Is Seidl's plan optimal for three particles with a Lorentzian repulsion?

On a continuous line, the unit cells from x = 0 to 8 have constant densities ρ = A 0.05, B 0.25, C 0.5, D 0.7, E 0.7, F 0.5, G 0.25, H 0.05. Pairs at distance d repel with w = 9/(d² + 9). V is the least mean repulsion of any plan, a joint distribution of the 3 positions with density ρ.

Bounds on V are rounded outwards (lower ones down, upper ones up), and percentages come from the printed numbers. Numbers after “at least” are rounded down, and those after “within” up, as is the constant κ.

With ∫xρ = 12 and ∫x²ρ = 55.20, the mean d² of a pair is at most (55.20 − 144/3) = 7.20, which would need a fixed centre of mass. As w is falling and convex in d², V ≥ 1.666.

The running totals of ρ are 0.05, 0.3, 0.8, 1.5, 2.2, 2.7, 2.95, 3. Seidl's plan puts particles where they reach t, t + 1 and t + 2, for t uniform in (0, 1), moving linearly through
t | positions | repulsion, at the unrounded positions
0 | 0, 3.29, 4.71 | 1.558
0.05 | 1, 3.36, 4.79 | 1.819
0.2 | 1.6, 3.57, 5 | 1.951
0.3 | 2, 3.71, 5.2 | 2.025
0.5 | 2.4, 4, 5.6 | 2.025
0.7 | 2.8, 4.29, 6 | 2.025
0.8 | 3, 4.43, 6.4 | 1.951
0.95 | 3.21, 4.64, 7 | 1.819
1 | 3.29, 4.71, 8 | 1.558
Integrating over t gives V ≤ 1.940907. The plan would be optimal if w were convex in d, but w is concave below d ≈ 1.73. The tangent at d = 3 stays under w down to 0, and using it on that stretch makes w convex and gives V ≥ 1.860577. The two differ because neighbours come within 1.43.

A plan on cell centres becomes a continuous one, with the same distances, when all particles slide together across their cells. This one gives V ≤ 1.958:
probability | cells | d | repulsion, rounded
0.05 | ADF | 3, 5, 2 | 0.5000 + 0.2647 + 0.6923 = 1.4570
0.05 | BDF | 2, 4, 2 | 0.6923 + 0.3600 + 0.6923 = 1.7446
0.2 | BEE | 3, 3, 0 | 0.5000 + 0.5000 + 1.0000 = 2.0000
0.2 | CDF | 1, 3, 2 | 0.9000 + 0.5000 + 0.6923 = 2.0923
0.2 | CEF | 2, 3, 1 | 0.6923 + 0.5000 + 0.9000 = 2.0923
0.05 | CEG | 2, 4, 2 | 0.6923 + 0.3600 + 0.6923 = 1.7446
0.05 | CEH | 2, 5, 3 | 0.6923 + 0.2647 + 0.5000 = 1.4570
0.2 | DDG | 0, 3, 3 | 1.0000 + 0.5000 + 0.5000 = 2.0000

For a lower bound, take any plan and round each coordinate up or down at random, independently and without bias, to a mesh of spacing h. That adds a variance of h²/6 on average, so if w″ ≤ κ the repulsion rises by at most κh²/6 for each pair, or κh²/2 in all. Here w″ peaks at d² = 9, and κ = 0.0556 suffices. Whatever the plan, each cell's weight goes equally to its ends, giving node occupations m. So for any potential u on the nodes, the rounded plan costs at least the mesh bound, Σmu + min(repulsion − Σu), minimized over all their configurations. For h = 1, with an optimal u rounded:
x = 0, 1, 2, 3, 4, 5, 6, 7, 8: m = 0.025, 0.15, 0.375, 0.6, 0.7, 0.6, 0.375, 0.15, 0.025; u = 0, 0.235, 0.568, 0.915, 1.008, 0.915, 0.568, 0.235, 0
Rounded down, Σmu is 2.3001 and the minimum is −0.3994, with particles at 2, 4 and 6.

Finer meshes, with upper bounds from sliding plans across cells of side h (the best of which stands for V in gap/V), give
h | nodes | mesh bound | κh²/2, rounded up | V ≥ | V ≤ | gap/V | time
1 | 9 | 1.900 | 0.028 | 1.872 | 1.958 | 4.5% | 0.01 s
1/2 | 17 | 1.9181 | 0.0070 | 1.9111 | 1.9305 | 1.0% | 0.02 s
1/4 | 33 | 1.9220 | 0.0018 | 1.9202 | 1.9258 | 0.29% | 0.03 s
1/8 | 65 | 1.92338 | 0.00044 | 1.92294 | 1.92417 | 0.064% | 0.07 s
1/16 | 129 | 1.92363 | 0.00011 | 1.92352 | 1.92385 | 0.017% | 0.3 s
1/32 | 257 | 1.923703 | 0.000028 | 1.923675 | 1.923757 | 0.0043% | 1 s

In the finest mesh plan, particles can coincide, and the centre of mass has variance 0.20, against 0.38 in Seidl's. A particle's mean distance to its nearest neighbour, by its cell, is (uncertified)
cell | A | B | C | D | E | F | G | H
Seidl's plan | 2.82 | 2.04 | 1.57 | 1.47 | 1.47 | 1.57 | 2.04 | 2.82
mesh plan | 3.12 | 2.70 | 1.66 | 0.77 | 0.77 | 1.66 | 2.70 | 3.12

The best of these bounds are 1.923675 ≤ V ≤ 1.923757, so Seidl's plan is too high by at least 0.89%. Changing the range in w = s/(d² + s), and taking the better of the mesh h = 1/16 and the bounds from Seidl's plan:
s | V ≥ | V ≤ | Seidl's plan | which is
1 | 0.6102 | 0.6103 | 0.6103 | optimal, as the tangent at d = 1 leaves w unchanged at all its distances
4 | 1.41907 | 1.41938 | 1.41938 | within 0.022%, but not proved optimal
25 | 2.4248 | 2.4251 | 2.4634 | too high by at least 1.5%
81 | 2.7751 | 2.7752 | 2.7990 | too high by at least 0.85%